Moment hierarchy for the spin-1/2 Heisenberg model on the rhombus-decorated simple cubic lattice

Spins 1/2 sit on the infinite simple cubic lattice with every bond replaced by two paths of two bonds. Its 3D cell has seven sites (A, B1 to B6), and B1(0,1,0) is B1 shifted by (0,1,0) cells. Each cell's twelve bonds are equivalent, with J = 1: A–B1, A–B1(0,1,0), A–B2, A–B2(0,0,−1), A–B3, A–B3(−1,0,0), A–B4, A–B4(0,−1,0), A–B5, A–B5(0,0,1), A–B6, A–B6(1,0,0).
H = Σ J Sᵢ·Sⱼ counts each bond once, with ħ = 1. Bound the ground-state energy per site, e.

Bounds and proved ranges are rounded outwards (lower ends down, upper ends up), and a tiny safety margin can shift even round values. Gaps and percentages come from the printed numbers.

Let c be the mean of ⟨S·S⟩ over the bonds. Then e = (12/7)c. Squares give a first bound. Their four-spin terms cancel by S×S = iS, and an unbonded pair is given its extreme S·S.
Let S be A's spin, and L the sum over B1, B1(0,1,0), B2, B2(0,0,−1), B3, B3(−1,0,0), B4, B4(0,−1,0), B5, B5(0,0,1), B6, B6(1,0,0). For U = −7S − 0.5 L + iS×L and V = 3.5 + S·L,
  0 ≤ U†·U + V² = 49 + 26S·L + L².
On average S·L = 12c and L² ≤ 42, so 312c ≥ −91.
Multiplying by 0.005495 gives e ≥ −0.50005 + R, with the remainder R = −0.00016 c (rounded away from zero). Since c ≤ 1/4, R ≥ −0.00004. So e ≥ −0.5001.

Any state bounds e from above. These repeat a unit along the given cell vectors, perhaps with commuting or disjoint gates on top, so that interval arithmetic can evaluate them on the infinite lattice.
optimized unit | repeated by | e ≤
seven unentangled spins | (1,0,0) (0,1,0) (0,0,1) | −0.4285
seven spins with 12 commuting gates exp(−iθSᶻSᶻ), one a bond, in local axes | (1,0,0) (0,1,0) (0,0,1) | −0.4941
one 14-site cluster | (1,0,0) (0,1,0) (0,0,2) | −0.4686
one 14-site cluster joined by two 4-site gates | (1,0,0) (0,1,0) (0,0,2) | −0.4848

The matrix ⟨P†Q⟩ over any list of operators is positive semidefinite in every state. A ground state averaged over symmetries keeps its energy, so entries can be equated under translations and 96 point operations, and many vanish or coincide by spin symmetries and time reversal. Optimizing over the remaining entries, or moments, is a semidefinite program, whose dual certificate is verified in interval arithmetic. Lists are centred on A and B1, with 1 included, and reach is the sum of an operator's sites' distances from the centre, in bonds. For example, with A, B1, B2 as sites 0 to 2, the matrix's real part, summed over components, includes
P \ Q | S₀ | S₁ | S₂ | iS₀×S₁ | iS₀×S₂
S₀ | 3/4 | c | c | −c | −c
S₁ | c | 3/4 | ⟨S₁·S₂⟩ | c | 0
S₂ | c | ⟨S₁·S₂⟩ | 3/4 | 0 | c
iS₀×S₁ | −c | c | 0 | 3/8 − (1/2)c | (1/2)⟨S₁·S₂⟩
iS₀×S₂ | −c | 0 | c | (1/2)⟨S₁·S₂⟩ | 3/8 − (1/2)c

rung | operators added (how many at each centre) | moments | e ≥ | relative gap to −0.4941 | seconds
1 | Sᵢ to reach 1 (13+3) | 7 | −1.2858 | 160% | <0.1
2 | Sᵢ to reach 4 (97+126) | 86 | −1.2858 | 160% | 0.2
3 | Sᵢ·Sⱼ on bonds to reach 7 (144+144) | 213 | −0.7789 | 58% | 0.7
4 | Sᵢ×Sⱼ on bonds to reach 5 (84+44) | 330 | −0.5661 | 15% | 1
5 | rank-2 SᵢSⱼ on bonds to reach 7 (144+144) | 466 | −0.5661 | 15% | 2
6 | products of spins two steps apart to reach 2 (216+66) | 1217 | −0.4970 | 0.59% | 6
7 | Sᵢ·Sⱼ on bonds to reach 9 (300+228); rank-2 SᵢSⱼ on bonds to reach 9 (300+228); three-spin products to reach 4 (336+96) | 2604 | −0.4963 | 0.45% | 41
Rank 2 is the symmetric traceless part of the tensor product, and pairs two steps apart get all three products. Three-spin products live on connected triples, as Sᵢ(Sⱼ·Sₖ) and Sᵢ·(Sⱼ×Sₖ). The levels of a twelve-arm star require 12c ≥ −3.5, but rungs 1, 2, 3, 4 and 5 have −9.001, −9.001, −5.452, −3.963 and −3.963. Rung 6 has −3.479.

Starting from rung 6's −0.4970, each group of operators is either dropped or extended by one shell, and the extensions' gains were used to choose rung 7:
operators | e ≥ if dropped | next reach (how many) | moments | e ≥ if extended
Sᵢ | −0.5001 | 5 (253+152) | 1273 | −0.4970
Sᵢ·Sⱼ on bonds | −0.4970 | 9 (300+228) | 1481 | −0.4970
Sᵢ×Sⱼ on bonds | −0.5000 | 7 (144+144) | 1217 | −0.4970
rank-2 SᵢSⱼ on bonds | −0.4970 | 9 (300+228) | 1997 | −0.4970
products of spins two steps apart | −0.5661 | 4 (576+426) | 2708 | −0.4970
three-spin products | absent | 2 (264+4) | 1448 | −0.4966
Dropping products of spins two steps apart costs most, 0.0691 or 2383% of that rung's gap. Of the extensions that were run, that of three-spin products gains most, 0.0004 or 14% of that rung's gap. Adding Sᵢ·Sⱼ on bonds gained 0.5069 at first, but none of that is lost by dropping them now.

Rung 7 raises the −0.5001 worked out above to −0.4963, with a separate certificate that isn't printed. So −0.4963 ≤ e ≤ −0.4941, which is 0.0656 to 0.0678 below the unentangled state's −0.4285. Quantum Monte Carlo on 1512 sites at temperature 1/40 gives an uncertified −0.4956 ± 0.0001. Minimizing and maximizing a mean under rung 6 and e ≤ −0.4941 bounds it too.
symmetry-averaged mean | rung 7, uncertified | proved range
S·S on A–A(1,0,0) (2 steps) | 0.199 | 0.170 to 0.220
S·S on A–B1(1,0,0) (3 steps) | −0.213 | −0.233 to −0.190
S·S on A–B1(0,−1,0) (3 steps) | −0.213 | −0.241 to −0.179
S·S on A–A(1,1,0) (4 steps) | 0.190 | 0.138 to 0.235
S·S on A–A(2,0,0) (4 steps) | 0.189 | ≥ 0.100

At other values of the spin S, rung 6 and a state with commuting gates, its repeating unit and angles chosen afresh for each row, give these bounds, beside the rung's uncertified means, all divided by S²:
S | e/S² ≥ | e/S² ≤ | relative gap | c | S·S on A–A(1,0,0)
1 | −1.8498 | −1.8410 | 0.48% | −1.08 | 0.89
3/2 | −1.8042 | −1.7978 | 0.36% | −1.05 | 0.92
2 | −1.7815 | −1.7766 | 0.28% | −1.04 | 0.94
5/2 | −1.7680 | −1.7639 | 0.23% | −1.03 | 0.95
3 | −1.7590 | −1.7555 | 0.20% | −1.03 | 0.96